Cutting a 12-site piece of the triangular lattice into fragments: lower bounds in the extended Hubbard model

The sites, with one orbital each, lie on a triangular grid:

             1
   2       3   4
 5   6   7   8
       9  10  11
            12

The 20 nearest-neighbour bonds are 3–4, 5–6–7–8, 9–10–11–12, 1–3, 1–4, 2–5, 2–6, 3–7, 3–8, 4–8, 6–9, 7–9, 7–10, 8–10, 8–11 and 10–12. The Hamiltonian is H = −t Σ hᵢⱼ + U Σ nᵢ↑nᵢ↓ + V Σ (nᵢ − 1)(nⱼ − 1), where hᵢⱼ = Σσ (c†ᵢσ cⱼσ + h.c.) hops along a bond. Here t = 1, U = 12 and V = 1.5 on the bonds, so energies are in units of t.

We bound E₀, the lowest energy of this finite lattice model with 11 electrons, using interacting pieces of at most six sites.

Bounds are rounded outwards (lower ones down, upper ones up, after a tiny safety margin that can shift even round values). Gaps and percentages come from the printed numbers.

From above, the best determinant found gives −4.975 and a Lanczos vector of spin 1/2 over 731,808 determinants gives E₀ ≤ −6.700, with a hopping energy of −9.77. For a lower bound, put xᵢ = nᵢ − 1 and qᵢ = xᵢ²/2. Since Σxᵢ = −1, the on-site terms equal 12Σqᵢ − 6, and any multiple μ(Σxᵢ + 1) can be subtracted. If H is cut into pieces, E₀ is at least the sum of their lowest eigenvalues, each taken over all electron numbers N and spins S (Anderson's bound).

Start with the bonds. Each term is shared equally among those of the 20 pieces that contain it. Here μ = −6. Like pieces share a row.

piece | how many | N, S | energy ≥
−h₁₃ + 6q₁ + 3q₃ + 3x₁ + (3/2)x₃ + (3/2)x₁x₃ | 3 | 2, 0 | −1.120
−h₁₄ + 6q₁ + 4q₄ + 3x₁ + 2x₄ + (3/2)x₁x₄ | 2 | 1, 1/2 | −1.001
−h₂₅ + 6(q₂ + q₅) + 3(x₂ + x₅) + (3/2)x₂x₅ | 1 | 1, 1/2 | −1.001
−h₃₄ + 3q₃ + 4q₄ + (3/2)x₃ + 2x₄ + (3/2)x₃x₄ | 2 | 2, 0 | −1.258
−h₃₇ + 3q₃ + 2.4q₇ + 1.5x₃ + 1.2x₇ + 1.5x₃x₇ | 3 | 2, 0 | −1.501
−h₄₈ + 4q₄ + 2.4q₈ + 2x₄ + 1.2x₈ + 1.5x₄x₈ | 5 | 2, 0 | −1.389
−h₇₈ + 2.4(q₇ + q₈) + 1.2(x₇ + x₈) + 1.5x₇x₈ | 3 | 2, 0 | −1.601
−h₁₀,₁₂ + 2.4q₁₀ + 6q₁₂ + 1.2x₁₀ + 3x₁₂ + 1.5x₁₀x₁₂ | 1 | 2, 0 | −1.269

So E₀ ≥ −3×1.120 − 2×1.001 − 1.001 − 2×1.258 − 3×1.501 − 5×1.389 − 3×1.601 − 1.269 = −26.399. The pieces' ground states disagree: ⟨q₁⟩ is 0.131 in {1, 3} but 0.250 in {1, 4} (the symmetry-averaged trial state has 0.032). Moving a little of a term to the piece where it contributes the higher energy raises the sum.

The next table tunes the shares, then adds a free-electron piece that spans the whole graph (its minimum is −Σ|one-electron levels|), and then lets overlapping pieces trade terms Sᵢ·Sⱼ, xᵢxⱼ and longer hops that cancel in the sum. Each entry has its own tuned μ. A piece that lies inside a larger one is dropped.

pieces | how many | sites in each | equal | tuned | free piece | trades | gap/hopping energy | seconds
bonds | 20 | 2 | −26.30 | −25.54 | −15.48 | −15.48 | 90% | 1.9
stars (a site and its neighbours) | 5 | 5–6 | −8.82 | −7.64 | −7.64 | −7.54 | 8.6% | 16
connected triples | 37 | 3 | −16.86 | −11.41 | −11.13 | −10.85 | 42% | 12
triangles | 9 | 3 | −12.70 | −11.77 | −11.38 | −11.32 | 47% | 1.6
connected sets of four | 71 | 4 | −15.62 | −8.77 | −8.77 | −8.56 | 19% | 230
fused triangles (joined in pairs where they share a bond) | 8 | 3–4 | −10.10 | −8.90 | −8.90 | −8.79 | 21% | 1.7

For the stars, the three steps remove 56%, 0% and 5% of the equal shares' gap.

Here is a whole certificate on the stars, with the shares from the column “tuned” rounded. Here μ = −3.1, which leaves a constant of −2.9. A piece's slack is its mean in the trial state less its bound.

piece | copies | N, S | energy ≥ | slack
−(h₁₃ + h₁₄) − 0.9h₃₄ − 0.45h₃₇ − 0.6h₃₈ − 0.75h₄₈ − 0.35h₇₈ + 12q₁ + 8.55q₃ + 10.7q₄ + 0.95q₇ + 3.15q₈ + 3.1x₁ + 2.1x₃ + 2.7x₄ + 0.1x₇ + 0.75x₈ + 1.5(x₁x₃ + x₁x₄) + 1.35x₃x₄ + 0.15x₃x₇ + 1.05x₃x₈ + 0.75x₄x₈ − 0.4x₇x₈ | 1 | 4, 0 | −1.198 | 0.179
−(h₂₅ + h₂₆ + h₅₆) − 0.2h₆₇ − 0.25h₆₉ − 0.15h₇₉ + 12(q₂ + q₅) + 7.35q₆ + 0.9q₇ + 2.05q₉ + 3.1(x₂ + x₅) + 2x₆ + 0.2x₇ + 0.65x₉ + 1.5(x₂x₅ + x₂x₆ + x₅x₆) + 0.35x₆x₇ + 1.15x₆x₉ − 0.1x₇x₉ | 1 | 5, 1/2 | −0.778 | 0.104
−0.1(h₃₄ + h₇,₁₀) − 0.15(h₃₇ + h₈,₁₀) − 0.25(h₃₈ + h₄₈ + h₈,₁₁) − 0.2h₇₈ − 0.05h₁₀,₁₁ + 1.35q₃ + 1.3q₄ + 0.65q₇ + 4.45q₈ + 0.4q₁₀ + 1.2q₁₁ + 0.3x₃ + 0.4(x₄ + x₁₁) + 0.2x₇ + 1.2x₈ + 0.05x₁₀ + 0.15x₃x₄ − 0.05x₃x₇ + 0.55x₃x₈ + 0.75x₄x₈ + 0.7x₇x₈ − 0.25x₇x₁₀ + 0.6x₈x₁₀ + 0.8x₈x₁₁ | 1 | 6, 1 | −0.394 | 0.166
−0.4h₃₇ − 0.15h₃₈ − 0.8h₆₇ − 0.75(h₆₉ + h₇₉) − 0.2h₇₈ − 0.6h₇,₁₀ − 0.3h₈,₁₀ − 0.7h₉,₁₀ + 2.1q₃ + 4.65q₆ + 8.85q₇ + 1.45q₈ + 8.4q₉ + 2.8q₁₀ + 0.7(x₃ + x₁₀) + 1.1x₆ + 2.55x₇ + 0.35x₈ + 1.9x₉ + 1.4x₃x₇ − 0.1x₃x₈ + 1.15x₆x₇ + 0.35(x₆x₉ + x₉x₁₀) + 1.75x₇x₈ + 2x₇x₉ + 1.2x₇x₁₀ − 0.45x₈x₁₀ | 1 | 6, 0 | −1.217 | 0.257
−0.25h₇₈ − 0.1h₇₉ − 0.3(h₇,₁₀ + h₉,₁₀) − 0.55h₈,₁₀ − 0.75h₈,₁₁ − 0.95h₁₀,₁₁ − (h₁₀,₁₂ + h₁₁,₁₂) + 0.65q₇ + 2.95q₈ + 1.55q₉ + 8.8q₁₀ + 10.8q₁₁ + 12q₁₂ + 0.05x₇ + 0.8x₈ + 0.55x₉ + 2.35x₁₀ + 2.7x₁₁ + 3.1x₁₂ − 0.55x₇x₈ − 0.4x₇x₉ + 0.55x₇x₁₀ + 1.35x₈x₁₀ + 0.7x₈x₁₁ + 1.15x₉x₁₀ + 1.5(x₁₀x₁₁ + x₁₀x₁₂ + x₁₁x₁₂) | 1 | 4, 0 | −1.204 | 0.283

So E₀ ≥ −2.9 − 1.198 − 0.778 − 0.394 − 1.217 − 1.204 = −7.691. The slacks add up to 0.989, which is this certificate's gap up to rounding, and 29% of that lies in the piece on {7, 8, 9, 10, 11, 12}. The best entry in the table of all the cuts gives −7.54 ≤ E₀ ≤ −6.700.